A two-dimensional donor in a quarter disc with a harmonic potential and a Neumann wall: local-energy bounds

In effective atomic units, H = −½∇² − 1/r + ½r² acts in the 2D continuum region r < 1.5, 0 < φ < π/2, with ∂ψ/∂r = 0 at r = 1.5 and ψ = 0 on the flat part of the boundary. Bound E, the lowest level with the angular factor sin 2φ, from both sides. Levels are counted within that sector.

Bounds are rounded outwards (lower ones down, upper ones up). Gaps come from the printed numbers.

The angular factor is an eigenfunction of the angular Laplacian with eigenvalue −4. Put r = 1.5x and write the radial function as r² f(x). On 0 < x < 1,
  Hf = [−16x f″ − 80f′ − (48 − 81x³)f]/(72x).
The boundary condition is f′(1) = −2f(1). If f > 0 inside, E lies between the extremes of the local energy e = Hf/f (Barta). For e to stay finite, f needs f′(0) = −(3/5)f(0) (the cusp).

For f = a₀ + a₁x + a₂x² that means 3a₀ + 5a₁ = 0 and 2a₀ + 3a₁ + 4a₂ = 0, so f = 20 − 12x − x². Then e = (256 + 16x + 540x² − 324x³ − 27x⁴)/(480 − 288x − 24x²), which is least at x = 0 and greatest at x = 1, so 8/15 ≤ E ≤ 461/168.

Degree 3 allows:
  f = 15 − 9x − 7x² + 5x³,
  f′ = −9 − 14x + 15x²,
  f″ = −14 + 30x,
  72x·Hf = 1776x − 1344x² + 975x³ − 729x⁴ − 567x⁵ + 405x⁶,
  e = (592 − 448x + 325x² − 243x³ − 189x⁴ + 135x⁵)/(360 − 216x − 168x² + 120x³).
Expand both polynomials in x^j(1 − x)^(5 − j):
j | numerator | denominator | ratio
0 | 592 | 360 | 1.644
1 | 2512 | 1584 | 1.586
2 | 4453 | 2568 | 1.734
3 | 3964 | 1920 | 2.065
4 | 1468 | 672 | 2.185
5 | 172 | 96 | 1.792
The denominators are positive, so f has no other zero and e is a weighted mean of the ratios. Rows 1 and 4, rounded outwards, prove 1.585 ≤ E ≤ 2.185. Subdivision sharpens that to 1.633 ≤ E ≤ 2.013, with e least near x = 0.09.

Degree 6 does better:
  f = 35 − 21x − 20x² + 10x³ + 15x⁴ − 13x⁵ + 3x⁶,
  f′ = −21 − 40x + 30x² + 60x³ − 65x⁴ + 18x⁵,
  f″ = −40 + 60x + 180x² − 260x³ + 90x⁴,
  72x·Hf = 4848x − 2400x² − 5325x³ + 6939x⁴ − 3876x⁵ + 666x⁶ + 1215x⁷ − 1053x⁸ + 243x⁹,
  e = (1616 − 800x − 1775x² + 2313x³ − 1292x⁴ + 222x⁵ + 405x⁶ − 351x⁷ + 81x⁸)/(840 − 504x − 480x² + 240x³ + 360x⁴ − 312x⁵ + 72x⁶).
Expand both polynomials in x^j(1 − x)^(8 − j):
j | numerator | denominator | ratio
0 | 1616 | 840 | 1.9238
1 | 12128 | 6216 | 1.9511
2 | 37873 | 19512 | 1.9410
3 | 65359 | 33816 | 1.9328
4 | 68768 | 35520 | 1.9360
5 | 45180 | 23328 | 1.9367
6 | 18272 | 9432 | 1.9372
7 | 4200 | 2160 | 1.9444
8 | 419 | 216 | 1.9398
Rows 0 and 1 prove 1.9238 ≤ E ≤ 1.9511. Subdivision sharpens that to 1.9238 ≤ E ≤ 1.9412, with e least at x = 0.

The next level in the sector is Δ ≈ 7.18 higher. Polynomials fitted to flatten e about a numerical solution's energy, checked exactly, give:
degree | lower | upper | gap/Δ | seconds
4 | 1.85 | 2.03 | 0.025 | 0.007
6 | 1.9377 | 1.9409 | 4.5e-4 | 0.01
8 | 1.939278 | 1.939312 | 4.7e-6 | 0.01
10 | 1.93929453 | 1.93929495 | 5.8e-8 | 0.02

At E ≈ 1.9393 the eigenfunction's series begins 1 − 0.6x − 0.577x² + 0.332x³ + 0.285x⁴ − 0.151x⁵, and f/35 begins 1 − 0.6x − 0.571x² + 0.286x³ + 0.429x⁴ − 0.371x⁵. The printed f of degree 6 has ⟨r⟩ ≈ 1.184, against 1.183 for the eigenfunction (both uncertified). Its bounds are 0.0024 Δ apart, while its mean energy is only 3.5e-8 Δ above E (from unrounded values).

Local-energy bounds on the same level with ∂ψ/∂r = −σψ at r = 1.5:
σ | lower | upper
0 | 1.9392 | 1.9393
0.7 | 2.5658 | 2.5659
7 | 4.3481 | 4.3482
∞ (ψ = 0) | 5.1427 | 5.1428